An expectation value from energy bounds for a Hulthén potential with exponential terms

A particle in three dimensions has H = −∇² + V with V = −1/(e^r − 1) − 4e^(−r) − 2e^(−2r) (ħ²/2m = 1). E₀ is its lowest energy. Enclose ⟨(1 − e^(−r))²⟩₀, the average in the eigenstate of energy E₀.

Bounds are rounded outwards (lower ones down, upper ones up). Gaps and percentages come from the rounded numbers as printed.

The ground state has no node, so work among s states. On u = rψ, with u(0) = 0, H acts as −u″ + Vu. Put z = 1 − e^(−r) ∈ (0, 1), so that z′ = 1 − z and V = −1/z − 5 + 8z − 2z².

If H + λO ≥ e, then E₀ + λ⟨O⟩₀ ≥ e. With an upper bound on E₀, each sign of λ bounds ⟨O⟩₀ from one side. Here O = z². The state u = z e^(−ar) has ⟨zⁿ⁺¹⟩/⟨zⁿ⟩ = (n + 3)/(2a + n + 3), and kinetic energy a(a + 1). So ⟨H⟩ = a(a + 1) − a − 1 − 5 + 24/(2a + 3) − 12/((a + 2)(2a + 3)), which has a minimum near a = 0.778, and a = 2/3 gives E₀ ≤ 10/9 − 5/3 − 5 + 72/13 − 27/26 = −19/18 < −1.055.

For real W(r), integrating ‖u′ + Wu‖² by parts gives H = A†A + U, with A = d/dr + W and U = V + W′ − W² (it is enough to treat u that vanish near r = 0). As A†A ≥ 0, H ≥ inf U, and a number lies under U if the difference can be written with no negative term.

With λ = 2, V becomes −1/z − 5 + 8z. For W = −1/z + 7/6 + 41z/30,
  W′ = 1/z² − 1/z + 41/30 − 41z/30 and W² = 1/z² − 7/(3z) − 247/180 + 287z/90 + 1681z²/900
  U = 1/(3z) − 407/180 + 31z/9 − 1681z²/900
  z(U + 9/25) = 1/3 − 1711z/900 + 31z²/9 − 1681z³/900 = (z − 5/12)²(2039/1080 − 1681z/900) + (173/31104 − 17z/4800) ≥ 0
so H + 2O ≥ −9/25 = −0.36. Hence ⟨O⟩₀ ≥ (−9/25 + 19/18)/2 = 313/900 > 0.347.

With λ = −2, V becomes −1/z − 5 + 8z − 4z². For W = 3/2 − 1/z,
  W′ = 1/z² − 1/z and W² = 1/z² − 3/z + 9/4
  U = 1/z − 29/4 + 8z − 4z²
  z(U + 9/4) = 1 − 5z + 8z² − 4z³ = 4(1 − z)(z − 1/2)² ≥ 0
so H − 2O ≥ −9/4 = −2.25. Hence ⟨O⟩₀ ≤ (−9/4 + 19/18)/(−2) = 43/72 < 0.598.

So 0.347 ≤ ⟨(1 − e^(−r))²⟩₀ ≤ 0.598, a gap of 110% of the observable's standard deviation (0.229). Numerically (uncertified) ⟨(1 − e^(−r))²⟩₀ ≈ 0.4513. On the same scale the lower bound misses it by 46%, and the upper by 64%.